Casimir bounds for Cu₁₂ as a ring of 12

All 12 sites are Cu²⁺ (s = 1/2). H = Σ J Sᵢ·Sⱼ over 12 bonds (model values, cm⁻¹):
J = 100 on 1–2, 1–12, 2–3, 3–4, 4–5, 5–6, 6–7, 7–8, 8–9, 9–10, 10–11, 11–12
Bound E₀, the lowest of its 4096 energies, by splitting H into solvable pieces.

Bounds are rounded outwards (lower ones down, upper ones up). Gaps, the slack and its shares come from the printed numbers.

If H is a sum of pieces, E₀ is at least the sum of their lowest eigenvalues. S(A) sums the spins on the sites A, so S(A)² = Σ s(s+1) + 2Σ Sᵢ·Sⱼ. Two such spins of sizes a and b, coupled to c (written a ⊗ b → c), have S(A)·S(B) = [c(c+1) − a(a+1) − b(b+1)]/2. Images are under the 24 symmetries generated by (2 12)(3 11)(4 10)(5 9)(6 8) and (1 2 3 4 5 6 7 8 9 10 11 12).

Minimizing each bond, E₀ ≥ −12×100×(1/2)×(1/2 + 1) = −900. That would need S₁·S(2,12) = −2×0.75 = −1.5, below its minimum −1.

A star is a site with some of its neighbours. A linear program shares the couplings among stars:
  50 S₁·S(2,12) ≥ −50×(1/2)×(1 + 1) = −50 [12 images]
Pairs in several pieces get their full J: 2×50 = 100 on 1–2 (and pairs equivalent by symmetry). So E₀ ≥ −12×50 = −600.

Any state's mean energy bounds E₀ from above. A collinear state with 2, 4, 6, 8, 10, 12 down satisfies every bond and gives −12×25 = −300. In a coupled state Sᵢ acts as gᵢS(A) (projection theorem), with g = 1 at first. Joining A to B adds the energy K times the product S(A)·S(B), where K = Σ J gᵢgⱼ over the bonds between them:
  Align S(7,9) to 1: g = 1/2.
  Align S(10,12) to 1: g = 1/2.
  S(10,12) with S₁₁, 1 ⊗ 1/2 → 1/2: product (0.75 − 2 − 0.75)/2 = −1, K = 2×100×(1/2) = 100, energy −100; g scales by (2 − 1)/0.75 = 4/3 and −1/3.
  S(7,9) with S₈, 1 ⊗ 1/2 → 1/2: product (0.75 − 2 − 0.75)/2 = −1, K = 2×100×(1/2) = 100, energy −100; g scales by (2 − 1)/0.75 = 4/3 and −1/3.
  S₅ with S(7,8,9), 1/2 ⊗ 1/2 → 1: product (2 − 0.75 − 0.75)/2 = 0.25, K = 0, energy 0; g scales by 1/2 and 1/2.
  S₂ with S(10,11,12), 1/2 ⊗ 1/2 → 1: product (2 − 0.75 − 0.75)/2 = 0.25, K = 0, energy 0; g scales by 1/2 and 1/2.
  S₁ with S(2,10,11,12), 1/2 ⊗ 1 → 1/2: product (0.75 − 0.75 − 2)/2 = −1, K = 100×(1/2) + 100×(1/3) = 250/3, energy −250/3; g scales by (0.75 − 1)/0.75 = −1/3 and 4/3.
  S(5,7,8,9) with S₆, 1 ⊗ 1/2 → 1/2: product (0.75 − 2 − 0.75)/2 = −1, K = 100×(1/2) + 100×(1/3) = 250/3, energy −250/3; g scales by (2 − 1)/0.75 = 4/3 and −1/3.
  S₃ with S(5…9), 1/2 ⊗ 1/2 → 1: product (2 − 0.75 − 0.75)/2 = 0.25, K = 0, energy 0; g scales by 1/2 and 1/2.
  S(1,2,10,11,12) with S(3,5…9), 1/2 ⊗ 1 → 1/2: product (0.75 − 0.75 − 2)/2 = −1, K = 100×(1/2)×(2/3) + 100×(2/9)×(4/9) = 3500/81, energy −3500/81; g scales by (0.75 − 1)/0.75 = −1/3 and 4/3.
  S(1,2,3,5…12) with S₄, 1/2 ⊗ 1/2 → 0: product (0 − 0.75 − 0.75)/2 = −0.75, K = 100×(2/3) + 100×(4/9) = 1000/9, energy −250/3.
So E₀ ≤ −2×100 − 3×250/3 − 3500/81 = −39950/81, with S = 0.

method | certified E₀ | relative gap to −538.73
12 bonds | ≥ −900.00 | 67%
+ 12 stars | ≥ −600.00 | 11%
+ mixtures of S(A)², S(B)², S(A)·S(B) on pairs, ≤ 6 connected sites, stars or bicliques (<0.1 s) | ≥ −600.00 | 11%
SDP, ⟨O†O⟩ ≥ 0 for O linear in the spins (6 moments, <0.1 s) | ≥ −900.01 | 67%
SDP, O quadratic (90 moments, 0.2 s) | ≥ −539.29 | 0.10%
collinear | ≤ −300.00 | 44%
coupled | ≤ −493.20 | 8.5%
diagonalization (blocks ≤ 297, <0.1 s) | −538.74 to −538.73 | 0

Uncertified ⟨Sᵢ·Sⱼ⟩, averaged over images, in the ground state (coupled state in brackets): −0.449 (−0.411) on 1–2. The last split's slack, −538.73 + 600 = 61.27, divides among its pieces by how far their means in that state (from unrounded correlations) exceed their minima:
piece | mean | minimum | share with images
50 S₁·S(2,12) | −44.9 | −50 | 100%

Diagonalization finds S = 0 for the ground state. It puts other total spins, led by 1, above −503.16, so at least 35.57 cm⁻¹ higher.